Entropy of a five-state model with exclusions on the square lattice

Each site of the infinite square lattice is in one of the states a, b, c, d, e. Nearest neighbours must form one of the pairs aa, ab, ac, ad, bb, be, in either order. All allowed configurations have weight 1. Bound κ = lim Z^(1/N), where Z sums these weights on a rectangle of N sites with free boundaries. The entropy per site is ln κ.

Bounds are rounded outwards (lower ones down, upper ones up), and the gaps between them come from the printed numbers.

Let λₙ and μₙ be the growth factors of Z per row on an open strip and on a cylinder, with rows of n sites. Building Z column by column instead uses a matrix S that is symmetric, because the weights are mirror symmetric. Rayleigh's principle for S, with half of a strip as trial vector, gives κ^(n−m) ≥ λₙ/λₘ for odd m < n, and tr Sⁿ gives κⁿ ≤ μₙ for even n (Calkin–Wilf).

Each growth factor is the top eigenvalue of a transfer matrix T. Rows equivalent under spatial symmetry or exchanging c with d form one class, as do those joined by a slash, which continue alike. Entry (i, j) sums the weights of all rows of class j that can follow one of class i. Rows that are forbidden, or that nothing can follow, are left out.

Strip of 1, on a, b, c, e: T = [1 1 2 0; 1 1 0 1; 1 0 0 0; 0 1 0 0] has the characteristic factor x⁴ − 2x³ − 3x² + 3x + 2, so λ₁ ≈ 2.5962.
Strip of 2, on aa, ab, ac, bb, be: T = [1 2 4 1 0; 1 2 2 1 1; 1 1 2 0 0; 1 2 0 1 2; 0 1 0 1 1] has the characteristic factor x³ − 7x² + 5x + 16, so λ₂ ≈ 5.5953. Closing it changes nothing, so μ₂ = λ₂.
Strip of 3, on aaa, aab, aac, aba, abb, abe, aca, bab, bac, bbb, bbe, beb, cac/cad, ebe: T = [1 2 4 1 2 0 2 1 4 1 0 0 4 0; 1 2 2 1 2 1 2 1 2 1 1 0 0 0; 1 1 2 1 1 0 2 0 0 0 0 0 0 0; 1 2 4 1 2 0 0 1 4 1 0 1 4 0; 1 2 2 1 2 1 0 1 2 1 1 1 0 0; 0 1 0 0 1 0 0 1 2 1 0 1 0 0; 1 2 4 0 0 0 0 1 4 0 0 0 4 0; 1 2 0 1 2 2 2 1 0 1 2 0 0 1; 1 1 0 1 1 1 2 0 0 0 0 0 0 0; 1 2 0 1 2 2 0 1 0 1 2 1 0 1; 0 1 0 0 1 0 0 1 0 1 1 1 0 0; 0 0 0 1 2 2 0 0 0 1 2 0 0 1; 1 0 0 1 0 0 2 0 0 0 0 0 0 0; 0 0 0 0 0 0 0 1 0 1 0 1 0 0] maps (57, 47, 26, 53, 43, 19, 37, 42, 24, 38, 17, 21, 15, 8) to (704, 580, 326, 651, 527, 239, 453, 524, 293, 471, 208, 257, 184, 101), so 293/24 ≤ λ₃ ≤ 101/8. Numerically, λ₃ ≈ 12.336.
Cylinder of 3, on aaa, aab, aac, abb, bbb, bbe: T = [1 3 6 3 1 0; 1 3 4 3 1 1; 1 2 4 1 0 0; 1 3 2 3 1 2; 1 3 0 3 1 3; 0 1 0 2 1 2] maps (30, 28, 17, 26, 24, 12) to (318, 296, 180, 274, 252, 128), so 252/24 ≤ μ₃ ≤ 128/12. Numerically, μ₃ ≈ 10.570.
Cylinder of 4, on aaaa, aaab, aaac, aabb, abab, abac, abbb, abeb, acac/acad, bbbb, bbbe, bebe: T = [1 4 8 4 2 8 4 0 8 1 0 0; 1 4 6 4 2 6 4 1 4 1 1 0; 1 3 6 2 1 4 1 0 4 0 0 0; 1 4 4 4 2 4 4 2 0 1 2 0; 1 4 4 4 2 4 4 2 4 1 2 1; 1 3 4 2 1 4 1 1 4 0 0 0; 1 4 2 4 2 2 4 3 0 1 3 1; 0 1 0 2 1 2 3 2 0 1 2 1; 1 2 4 0 1 4 0 0 4 0 0 0; 1 4 0 4 2 0 4 4 0 1 4 2; 0 1 0 2 1 0 3 2 0 1 3 1; 0 0 0 0 1 0 2 2 0 1 2 1] maps (51, 45, 29, 38, 42, 27, 35, 18, 20, 33, 16, 9) to (1248, 1090, 701, 932, 1021, 661, 863, 432, 487, 794, 394, 222), so 432/18 ≤ μ₄ ≤ 222/9. Numerically, μ₄ ≈ 24.369.

Each eigenvalue lies between a Rayleigh quotient and the largest ratio (Tv)ᵢ/vᵢ of a positive vector (Collatz–Wielandt), and what follows uses those enclosures unrounded, or the exact values. The table takes the best m, and gives the least gap so far in ln κ over the entropy, Δ ≈ 0.792 per site. The time at n = 5 includes finding μ₅.
n | m | κ ≥ | κ ≤ | gap/Δ | time
2 | 1 | 2.1552 | 2.3655 | 12% | <0.01 s
3 | 1 | 2.1798 | – | 10% | <0.01 s
4 | 3 | 2.2072 | 2.2219 | 0.84% | 0.01 s
5 | 3 | 2.2074 | – | 0.83% | 0.05 s
6 | 5 | 2.2076 | 2.2098 | 0.13% | 0.4 s
7 | 5 | 2.2076 | – | 0.13% | 0.5 s
8 | 7 | 2.20763 | 2.20804 | 0.023% | 13 s

Parity matters here: μ₃^(1/3) = 2.195 is below κ.

Altogether 0.79191 ≤ ln κ ≤ 0.79211. With activities exp(∓0.05) for state a, μ₈ gives κ ≤ 2.14871 and κ ≤ 2.27129. By convexity, with κ ≥ 2.20763, its share ρ of the sites obeys 0.541 ≤ ρ ≤ 0.569.